Extinction rate of a population with infection, pair reproduction and erosion

Each site of an infinite chain is empty (0) or holds a particle (1). Strings of adjacent sites change as follows:
1 → 0 at rate 1
10 → 11 and 01 → 11 at rate 0.5 each
110 → 111 and 011 → 111 at rate 0.25 each
10 → 00 and 01 → 00 at rate 2 each
Bound the gap α above the empty state: the supremum of the rates at which the mean particle number decays exponentially from every finite start.

Bounds are rounded outwards (lower ones down, upper ones up). Percentages come from the printed bounds.

Let [w] count the occurrences of a pattern w, with * for any site, and let a prime denote the expected rate of change. Empty sites can be eliminated, as in [10] = [1] − [11]. Then
[1]′ = −4[1] + 3.5[11] − 0.5[111]
[11]′ = [1] − 6.5[11] + [1*1] + 2.5[111] + 0.25[1*11] + 0.25[11*1] − 0.5[1111]
[1*1]′ = 1.5[11] − 10[1*1] + 2.5[111] + [1**1] + 1.5[1*11] + 1.5[11*1] + 0.25[1**11] − 0.25[1*111] + 0.25[11**1] − 0.25[111*1]
[111]′ = 1.5[11] + [1*1] − 9.5[111] + 0.75[1*11] + 0.75[11*1] + 2.5[1111] + 0.5[11*11] − 0.5[11111]

Lower bounds. These equations need not close. It is enough to find a combination F, at least a multiple of the particle number, with F′ ≤ −γF in every finite configuration; then α ≥ γ.
- F = [1] has F′ = −4[1] + 3.5[11] − 0.5[111]. On the configurations 1, 11, 101, 111, 1001, 1011, 1101, 1111, −F′/F is 4.00, 2.25, 4.00, 1.83, 4.00, 2.83, 2.83, 1.63. In general −F′ − F = 2.5[01] + 0.5[010] ≥ 0, so α ≥ 1.
- F = 5[1] + 6[11] has F′ = −14[1] − 21.5[11] + 6[1*1] + 12.5[111] + 1.5[1*11] + 1.5[11*1] − 3[1111]. On the configurations 1, 11, 101, 111, 1001, 1011, 1101, 1111, −F′/F is 2.80, 3.09, 2.20, 2.46, 2.80, 2.67, 2.67, 2.20. In general −F′ − 1.54F = 0.06[1] + 0.24[01] + 6[001] + 15.5[011] + 1.5[0011] + 1.5[1100] ≥ 0, so α ≥ 1.54.
- F = 5[1] + 8[11] + 2[1*1] + 3[111] = 5[1] + 8[11] + 2[101] + 5[111] has F′ = −12[1] − 27[11] − 9[1*1] − 6[111] + 2[1**1] + 7.25[1*11] + 7.25[11*1] + 3.5[1111] + 0.5[1**11] − 0.5[1*111] + 0.5[11**1] + 1.5[11*11] − 0.5[111*1] − 1.5[11111]. On the configurations 1, 11, 101, 111, 1001, 1011, 1101, 1111, −F′/F is 2.40, 2.83, 2.75, 2.92, 2.20, 2.51, 2.51, 2.57. In general −F′ − 1.88F = 0.16[1] + 0.44[01] + 0.64[011] + 2[0001] + 11.25[0011] + 7.24[0101] + 20[0111] + 1.51[1100] + 0.5[00011] + 2.5[01011] + 0.5[11000] ≥ 0, so α ≥ 1.88.

Upper bounds. Ending the process once its particles span more than 3 sites only speeds the decay. The shapes 1, 11, 101, 111 then have the generator G = [[−6,1,0,0], [6,−7.5,0,1.5], [10,0,−12,1], [0,6,1,−8.5]]. The vector f = (6, 16, 9, 20) has −Gf = (20, 54, 28, 65) ≤ 3.38f, so α ≤ 3.38. Widths 2, 4, 6, 9, 12 with f optimized give 4.19, 2.96, 2.738, 2.7041, 2.7031 (the last in 4 s).

An F with F′ ≥ −γF likewise gives α ≤ γ. Linear programs over the patterns up to each length, verified in integers, give:
length | α ≥ | α ≤ | seconds
1 | 1.00 | 4.00 | 0.2
2 | 1.55 | 3.00 | 0.2
3 | 1.90 | 2.778 | 0.2
4 | 2.25 | 2.720 | 0.2
5 | 2.51 | 2.7060 | 0.4
6 | 2.641 | 2.7035 | 0.8
8 | 2.6981 | 2.7031 | 25

So 2.6981 ≤ α ≤ 2.7031, a width of 0.18% of the upper bound. Counts of single sites reach 37% of the upper bound.